Delsarte–Yudin bounds for 38 particles on the sphere S⁵ with the harmonic contact repulsion max(0, 1 − r/1.7)²

N = 38 classical particles lie on the unit sphere in ℝ⁶, and r is the chord between two. The energy E sums max(0, 1 − r/1.7)² over all 703 pairs, and E₀ is its minimum. Particles may coincide.

Bounds are rounded outwards (lower ones down, upper ones up). Gaps and the slack on the trial come from the printed bounds, and shares of the slack are rounded so that they add up.

Write max(0, 1 − r/1.7)² as f(t), with t = x·y = 1 − r²/2. The zonal polynomials of S⁵ are P₁ = t, P₂ = (6t² − 1)/5, P₃ = (8t³ − 3t)/5, P₄ = (80t⁴ − 48t² + 3)/35, P₅ = (24t⁵ − 20t³ + 3t)/7, … By the addition theorem, each structure factor S_k = 1 + (1/19) Σ_pairs P_k(t) is a sum of squares. For h = Σ c_k P_k,
E = 722 c₀ − 19 h(1) + Σ_pairs (f − h) + 19 Σ_(k≥1) c_k S_k,
so E₀ ≥ 722 c₀ − 19 h(1) if h ≤ f and c₁, c₂, … ≥ 0. Numerically f = 0.0681 + 0.197 P₁ + 0.219 P₂ + 0.124 P₃ + 0.0605 P₄ + 0.0528 P₅ + 0.0368 P₆ + 0.0229 P₇ + 0.0246 P₈ + … No coefficient with 1 ≤ k ≤ 20 is below −10⁻⁵.

Linear programs find h, and interval arithmetic proves h ≤ f. The dual optimum (uncertified) gives a particle w partners at each contact point t, and its first negative S_k shows the least degree worth trying next.
degree | t (w) with w ≥ 0.01 | f(t) | lower bound | next S_k ≤ −0.002 (k ≤ 14) | seconds
1 | −0.027 (37) | 0.025 | 17.3 | S₂ = −6.4 | 0.05
2 | −1 (4.9), 0.12 (32.1) | 0, 0.048 | 29.49 | S₃ = −6.1 | 0.06
3 | −0.761 (2.6), −0.331 (15.9), 0.337 (18.5) | 0, 0.002, 0.104 | 37.063 | S₄ = −0.20 | 0.07
4 | −0.79 (2.4), −0.317 (16.6), 0.345 (18) | 0, 0.002, 0.107 | 37.067 | S₈ = −0.32 | 0.05
8 | −1 (0.22), −0.749 (2.3), −0.32 (16.4), 0.344 (18.1) | 0, 0, 0.002, 0.106 | 37.081 | – | 0.05

The best of 300 descents has, numerically, 13 kinds of site, with t from −0.989 to 0.427. Its S_k start 0.00020, 6.2×10⁻⁵, 0.00087, 0.16, 0.68, 2.9, 0.48, 0.69. Its verified energy gives 37.081 ≤ E₀ ≤ 37.237. Random positions average 47.89, so the correlation energy (the amount that the upper bound saves) is 10.65. Relative to the correlation energy, the gap is 187% at degree 1, 73% at 2, 1.6% at 3, 1.6% at 4 and 1.5% at 8.

A short certificate is exactly
h = 0.06464 + 0.1827 P₁ + 0.1866 P₂ + 0.0726 P₃,
with h ≤ f proved on 15 subintervals. It has h(1) = 0.50654 against f(1) = 1, so E₀ ≥ 37.045. Its slack on the trial is 0.192. From unrounded values, the S_k supply 1.1% of that. The table shares out the rest, assigning the trial's pairs to the nearest local minimum of f − h.
t | P₁, P₂, P₃ | f | h | pairs | share of slack
−0.759 | −0.759, 0.491, −0.244 | 0 | −0.00008 | 40 | 31.7%
−0.33 | −0.33, −0.069, 0.141 | 0.00165 | 0.00161 | 316 | 40.9%
0.337 | 0.337, −0.064, −0.141 | 0.10409 | 0.10409 | 347 | 26.3%

The same h gives E₀ ≥ 0.03232N² − 0.25327N for every N.
N | lower | upper
36 | 32.769 | 32.911
37 | 34.875 | 35.048
38 | 37.045 | 37.237
39 | 39.281 | 39.502
40 | 41.581 | 41.806